The anatomy of a DQG certificate for AsCl₂ with Cl1–As–Cl2 at 150°, (15e, 10o)

The model geometry is C2v, with these bond lengths in Å: each As–Cl 2.17. Angle: Cl1–As–Cl2 101°. From there the angle Cl1–As–Cl2 is set to 150°. H is the Coulomb Hamiltonian of 15 electrons in the 10 natural orbitals of a ²B₁ CASSCF/def2-SVP solution, with 26 inner orbitals (12 a₁, 2 a₂, 4 b₁, 8 b₂) kept full. This finite model is defined by its integrals in double precision, and its lower bounds say nothing about the continuum.

Orbitals (C2v labels; main atomic weights):
1 (a₁): σ(As–Cl); Cl 3p 73%, As 4s 23%
2 (a₂): nonbonding π; Cl 3p 99%
3 (b₂): mixed; Cl 3p 90%, As 4p 9%
4 (b₁): π(As–Cl); Cl 3p 86%, As 4p 14%
5 (a₁): mixed; As 4s 51%, Cl 3p 42%
6 (b₂): σ(As–Cl); Cl 3p 79%, As 4p 19%
7 (a₁): σ*(As–Cl); Cl 3p 50%, As 4p 30%
8 (b₁): π*(As–Cl); As 4p 86%, Cl 3p 14%
9 (a₁): in-plane π*(As–Cl); As 4p 63%, Cl 3p 29%
10 (b₂): σ*(As–Cl); As 4p 62%, Cl 3p 26%

The determinant Φ with occupations |2222222100⟩ and unpaired spins up lies at −3152.6051 hartree. E is H's lowest doublet eigenvalue, in millihartree (mEh) from there, and −E will be called the correlation energy. Which spin and symmetry blocks of the D, Q and G conditions carry the lower bound, and which squares hold its slack?

Energy bounds are rounded outwards (lower ones down, upper ones up). The gaps and percentages that follow come from the printed numbers, except the channels' shares in Φ and Ψ, which are rounded to add up to 100%.

⟨H⟩ is linear in the one- and two-electron density matrices (the moments), so its minimum under conditions that every state obeys is a lower bound, here certified in interval arithmetic. The minimizing moments are called the optimum. With annihilators a, occupations n = a†a and their total N, ⟨B†B⟩ ≥ 0 for any linear combination B of monomials aa (D), a†a† (Q) or a†a (G). For aaa (T1) or a†aa (T2), the three-electron terms cancel in ⟨B†B + BB†⟩ ≥ 0. T2′ is ⟨B†B + CC†⟩ ≥ 0, where C is of type a†aa and B adds single annihilators to it. The moments are averaged over the doublet (Φ's and Ψ's below, too), and obey the sum rules ⟨S²⟩ = 3/4 and ⟨X(N − 15)⟩ = 0 for X = 1 or a†a. So the 15 electrons form 63/2 singlet and 147/2 triplet pairs, and the 5 holes 4 and 6. The singlet operators are P(p,q) = (a_p↑a_q↓ + a_q↑a_p↓)/√2, P(p,p) = a_p↑a_p↓ and C(p,q) = (a†_p↑a_q↑ + a†_p↓a_q↓)/√2, and the triplets are represented by R(p,q) = a_p↑a_q↑ and M(p,q) = a†_p↑a_q↓. Each condition thus splits into a singlet and a triplet channel, which are matrices with a row for each operator.

Full CI (822 ²B₁ functions) gives a state Ψ with the leading weights |2222222100⟩ 0.941, |2222220120⟩ 0.012, |2222211111⟩ 0.0096, |2222220102⟩ 0.0033, |2221221210⟩ 0.0033, |2222022120⟩ 0.0031 and occupations 1.996, 1.994, 1.994, 1.993, 1.985, 1.972, 1.948, 1.012, 0.068, 0.038. Ψ proves E ≤ −48.982 and is numerically exact, so a lower bound's gap to that is its own slack. DQG gives E ≥ −56.85 in 0.4 s, a gap of 7.868 mEh, or 16% of the correlation energy.

The multipliers found write H − L = Σ w B†B, with L the bound and w ≥ 0 in mEh, up to the sum rules and the spin average. So in Φ the squares add up to −L = 56.85 mEh. These are the largest, with the leading terms of each normalized B (all such details are uncertified).
block | terms of B that annihilate Φ | its other terms | w | ⟨B†B⟩ in Φ | product
G singlet A₁ | 0.56 C(6,10) − 0.41 C(3,10) + 0.37 C(7,9) + … | 0.16 C(8,8) − 0.10 C(2,2) + 0.10 C(9,7) + 0.09 C(8,4) + 0.07 C(10,6) + … | 611 | 0.024 | 14.7
G singlet B₂ | 0.45 C(7,10) + 0.44 C(6,9) + 0.28 C(2,8) + … | 0.08 C(10,7) + 0.08 C(9,6) + 0.06 C(8,2) + 0.03 C(10,5) + 0.03 C(9,3) + … | 781 | 0.017 | 13.3
Q singlet A₁ | 0.56 P†(1,5) + 0.46 P†(5,5) + 0.36 P†(1,7) + … | 0.09 P†(9,9) + 0.07 P†(10,10) | 531 | 0.013 | 6.90
G triplet A₁ | 0.74 M(5,9) − 0.46 M(6,10) + 0.24 M(3,10) + … | 0.10 M(8,8) − 0.05 M(9,5) + 0.04 M(9,7) + 0.03 M(10,6) + 0.02 M(8,4) + … | 345 | 0.0098 | 3.38
That is 67% of the sum.

In Ψ they add up to the gap, and the bound would be exact if every B annihilated Ψ. These are the largest there.
block | terms of B that annihilate Φ | its other terms | w | ⟨B†B⟩ in Ψ | product
G triplet A₁ | 0.74 M(5,9) − 0.46 M(6,10) + 0.24 M(3,10) + … | 0.10 M(8,8) − 0.05 M(9,5) + 0.04 M(9,7) + 0.03 M(10,6) + 0.02 M(8,4) + … | 345 | 0.0019 | 0.656
G singlet B₂ | 0.45 C(7,10) + 0.44 C(6,9) + 0.28 C(2,8) + … | 0.08 C(10,7) + 0.08 C(9,6) + 0.06 C(8,2) + 0.03 C(10,5) + 0.03 C(9,3) + … | 781 | 0.00071 | 0.555
Q singlet A₁ | 0.56 P†(1,5) + 0.46 P†(5,5) + 0.36 P†(1,7) + … | 0.09 P†(9,9) + 0.07 P†(10,10) | 531 | 0.0010 | 0.531
G triplet A₁ | 0.49 M(1,5) + 0.43 M(5,5) + 0.35 M(5,7) + … | 0.04 M(9,7) + 0.02 M(10,6) + 0.01 M(9,5) + … | 485 | 0.00093 | 0.451
That is 28% of the sum.

Each channel's share of those two sums, over all its squares before rounding, and the bound without it:
channel | rows | in Φ | in Ψ | E ≥ without it | factor on the gap
D singlet | 55 | 3% | 2% | −57.94 | ×1.14
D triplet | 45 | < 1% | < 1% | −56.85 | ×1.00
Q singlet | 55 | 27% | 25% | −92.3 | ×5.51
Q triplet | 45 | 4% | 11% | −66.56 | ×2.23
G singlet | 100 | 55% | 32% | −136.7 | ×11.1
G triplet | 100 | 11% | 30% | −64.87 | ×2.02

Without the G singlet, the optimum violates G, for example on orbitals 8 [π*(As–Cl)] and 10 [σ*(As–Cl)]. For B = a†₈↑a₁₀↑, B†B = (1−n₈↑)n₁₀↑ = n₁₀↑ − n₈↑n₁₀↑ has the mean 0.008 in Ψ, but −0.023 in that optimum.

Without the Q singlet, the optimum violates Q, for example on orbitals 7 [σ*(As–Cl)] and 8 [π*(As–Cl)]. Take B₁ = a†₈↑a†₈↓ and B₂ = a†₇↑a†₇↓.
rounded mean of | Ψ | optimum
B₁†B₁ = (1−n₈↑)(1−n₈↓) = 1 − n₈↑ − n₈↓ + n₈↑n₈↓ | 0.000 | 0.000
B₂†B₂ = (1−n₇↑)(1−n₇↓) = 1 − n₇↑ − n₇↓ + n₇↑n₇↓ | 0.016 | −0.001
B₁†B₂ = a₈↓a₈↑a†₇↑a†₇↓ = a†₇↑a†₇↓a₈↓a₈↑ | 0.000 | −0.103
The last column's −0.001 for B₂ is already impossible, and the cross term makes it worse. For B = B₁ + B₂, ⟨B†B⟩ = 0.000 − 0.001 − 2×0.103 = −0.207, against 0.016 in Ψ.

Without the Q triplet, the optimum violates Q, for example on orbitals 2 [nonbonding π] and 8 [π*(As–Cl)]. For B = a†₂↑a†₈↑, B†B = (1−n₂↑)(1−n₈↑) = 1 − n₂↑ − n₈↑ + n₂↑n₈↑ has the rounded mean 0.000 in Ψ, but −0.003 in that optimum.

Without the G triplet, the optimum violates G, for example on orbital 10 [σ*(As–Cl)]. For B = a†₁₀↑a₁₀↓, B†B = (1−n₁₀↑)n₁₀↓ = n₁₀↓ − n₁₀↑n₁₀↓ has the mean 0.011 in Ψ, but −0.009 in that optimum.

Without the D singlet, the optimum violates D, for example on orbitals 8 [π*(As–Cl)] and 9 [in-plane π*(As–Cl)]. Take B₁ = a₈↓a₈↑ and B₂ = a₉↓a₉↑.
rounded mean of | Ψ | optimum
B₁†B₁ = n₈↑n₈↓ | 0.012 | 0.016
B₂†B₂ = n₉↑n₉↓ | 0.021 | 0.015
B₁†B₂ = a†₈↑a†₈↓a₉↓a₉↑ | 0.000 | −0.055
In the last column the cross term's size exceeds the Cauchy–Schwarz limit √(0.016×0.015) = 0.015. For B = B₁ + B₂, ⟨B†B⟩ = 0.016 + 0.015 − 2×0.055 = −0.079, against 0.033 in Ψ.

Dropping a single symmetry block of G gives these lower bounds, and factors on the gap.
symmetry | rows | singlet | triplet
A₁ | 30 | −102.8 (×6.84) | −63.18 (×1.80)
A₂ | 20 | −57.32 (×1.06) | −57.08 (×1.03)
B₁ | 22 | −57.29 (×1.06) | −56.91 (×1.01)
B₂ | 28 | −108.0 (×7.50) | −57.94 (×1.14)

Adding three-index channels to DQG, one at a time:
added | rows | E ≥ | gap closed | seconds
T1 doublet | 330 | −55.62 | 16% | 0.9
T1 quartet | 120 | −56.60 | 3.2% | 0.5
T2′ doublet | 1010 | −49.368 | 95% | 7.1
T2′ quartet | 450 | −53.34 | 45% | 1.2
all four | 1910 | −49.368 | 95% | 9.2